A conformal image of the disc, of degree 5

The region is the image of |z| < 1 under f = z + 3z²/8 + z³/4 + 3z⁴/16 + z⁵/20. Bound the lowest eigenvalue λ of the continuum −∇² with a hard wall.

Bounds are rounded outwards (lower ones down, upper ones up). Gaps and percentages come from the printed bounds.

Here f′ = 1 + 3z/4 + 3z²/4 + 3z³/4 + z⁴/4. As (1 − z)f′ = 1 − z/4 − z⁴/2 − z⁵/4 has a positive real part, f is close-to-convex and so one-to-one (Kaplan). Pulled back to the disc, with z = r exp(iθ), the problem is −∇²ψ = λ|f′|²ψ. The area is π(1 + 9/32 + 3/16 + 9/64 + 1/80) ≤ 1.62188π, so with j = 2.4048255…, Faber–Krahn gives λ ≥ j²/1.62188 ≥ 3.565. The trial state 1 − r² gives λ ≤ 1/(1/6 + 3/128 + 3/320 + 3/640 + 1/3360) ≤ 4.891. The torsion function solves −∇²w₁ = |f′|² term by term:

source | term of w₁ | ∫source×w₁/π
1 | (1 − r²)/4 | 161/960
9r²/16 | 9(1 − r⁴)/256 | 0.03279
9r⁴/16 | (1 − r⁶)/64 | 0.01684
9r⁶/16 | 9(1 − r⁸)/1024 | 0.01029
r⁸/16 | (1 − r¹⁰)/1600 | 0.00077
3r/2 × cos θ | 3(r − r³)/16 × cos θ | 99/2560
9r³/8 × cos θ | 3(r − r⁵)/64 × cos θ | 0.01500
9r⁵/8 × cos θ | 3(r − r⁷)/128 × cos θ | 0.00921
3r⁷/8 × cos θ | 3(r − r⁹)/640 × cos θ | 0.00208
3r²/2 × cos 2θ | (r² − r⁴)/8 × cos 2θ | 31/2560
9r⁴/8 × cos 2θ | 9(r² − r⁶)/256 × cos 2θ | 0.00554
3r⁶/8 × cos 2θ | (r² − r⁸)/160 × cos 2θ | 0.00125
3r³/2 × cos 3θ | 3(r³ − r⁵)/32 × cos 3θ | 21/5120
3r⁵/8 × cos 3θ | 3(r³ − r⁷)/320 × cos 3θ | 0.00069
r⁴/2 × cos 4θ | (r⁴ − r⁶)/40 × cos 4θ | 1/4800

The last column adds up to m₁ ≤ 0.31726. The disc with the same torsional rigidity πm₁ has a lower level (Kohler-Jobin), so λ ≥ j²/√(8m₁) ≥ 3.6300. Iterate −∇²wₙ₊₁ = |f′|²wₙ exactly, with mₙ = ∫|f′|²wₙ/π and m₀ = area/π. Then wₙ has the energy m₂ₙ₋₁/m₂ₙ, an upper bound, and the variance m₂ₙ₋₂/m₂ₙ − (m₂ₙ₋₁/m₂ₙ)². From below, Payne–Rayner's (∫ψ)² ≥ (4π/λ)∫ψ² gives λ²ⁿ⁺¹ ≥ 4/m₂ₙ, and Temple can use λ₂ ≥ 7.13, twice Faber–Krahn's bound (Krahn–Szegő).

n | m₂ₙ₋₁ | m₂ₙ | variance | Payne–Rayner | Temple | upper | Temple's gap/upper | time so far
1 | 0.31725763 | 0.083347575 | 4.97 | 3.6340 | 2.311 | 3.807 | 39% | 2 ms
2 | 0.022617579 | 0.0061705669 | 0.072 | 3.6504 | 3.644 | 3.6654 | 0.58% | 10 ms
3 | 0.0016851301 | 0.00046028260 | 0.00255 | 3.6535 | 3.66034 | 3.66108 | 0.020% | 50 ms

The best mixtures of the first two, three and four iterates put λ in [3.6516, 3.6617], [3.660878, 3.660908] and [3.660904, 3.660906]. Against the last upper bound, Faber–Krahn is 2.6% too low, and Kohler-Jobin 0.84%.